A Delsarte–Yudin test of the harmonic frame {0, 1, 2, 3, 4, 7} modulo 10 as a ground state of 1/(r² + 2) on ℂP⁵

N = 10 pure states of a system with 6 levels act as classical particles. Unit vectors x and y have the distance r = √(1 − |⟨x,y⟩|²). The energy E sums 1/(r² + 2) over all 45 pairs, and E₀ is its minimum. The candidate is the states with amplitudes ω^(ja)/√6, where ω = exp(2πi/10), a runs over 0, 1, 2, 3, 4, 7, and j = 0, …, 9.

Bounds are rounded outwards (lower ones down, upper ones up). Unlike other decimals, differences from a bound (also as percentages) use its printed value.

Among the a, the differences 1, 2, …, 5 modulo 10 occur 4, 3, 4, 3, 2 times. So |Σ ω^(ja)|² = 5, 1, 5, 1, 0 for j = 1, …, 5, and dividing by 36 gives the squared overlaps.

With t = |⟨x,y⟩|², a pair has f(t) = 1/(3 − t). The zonal polynomials of ℂP⁵ are P₁ = (6t − 1)/5, P₂ = (28t² − 14t + 1)/15, P₃ = (120t³ − 108t² + 24t − 1)/35, P₄ = (495t⁴ − 660t³ + 270t² − 36t + 1)/70, … Decimals are calculated from unrounded values, and then rounded.
t | partners n | f | P₁ | P₂ | P₃ | P₄
0 | 1 | 1/3 | −1/5 | 1/15 | −1/35 | 1/70
1/36 | 4 | 36/107 | −1/6 | 41/972 | −23/1944 | 1037/373248
5/36 | 4 | 36/103 | −1/30 | −131/4860 | 1111/68040 | −0.0053676
So E/N = ½ Σ n f = 101741/66126. The candidate's structure factors S_k = 1 + Σ n P_k are S₁ = 0, S₂ = 274/243, S₃ = 187/189, S₄ = 327875/326592, so it's a 1-design. Any configuration's S_k are sums of squares, and for h = Σ c_k P_k,
2E/N = 10c₀ − h(1) + Σ n (f − h) + Σ_(k≥1) c_k S_k.
A bound needs h ≤ f and c₁, c₂, … ≥ 0.

Interpolating f at its own 0, 1/36, 1/36, 5/36, 5/36 gives Newton coefficients 1/3, 12/107, 432/11449, 15552/1179247, 0.0046094249, and h = 0.35387169 + 0.11109844 P₁ + 0.02738502 P₂ + 0.0053776624 P₃ + 0.00065183786 P₄. It proves E₀/N ≥ 1.52016, and misses the candidate by (c₂S₂ + c₃S₃ + c₄S₄)/2 ≈ 0.0184.

With S₁ = 0 the 9 partners have the mean t = 2/27, so Jensen's inequality suggests a tangent there. At t = 2/27, f = 27/79 and f′ = 729/6241, so the tangent is h = 4401/12482 + (1215/12482) P₁. The slack f − h = (729/6241)(t − 2/27)²/(3 − t) is nonnegative on [0, 1). Hence E₀/N ≥ (10c₀ − h(1))/2 = (10 × 4401/12482 − 2808/6241)/2, and
1.537974 ≤ E₀/N ≤ 1.538593.

These bounds differ by 0.000619, which is 1.2% of the 0.0538 saved over random positions. Of the slack, 17.3% comes from t = 0, 27.2% from t = 1/36 and 55.5% from t = 5/36. The candidate is not a ground state: numerical descent reaches a verified E/N ≤ 1.537976, which is below the candidate's E/N by 0.000617, or over 99% of the gap. So 1.537974 ≤ E₀/N ≤ 1.537976.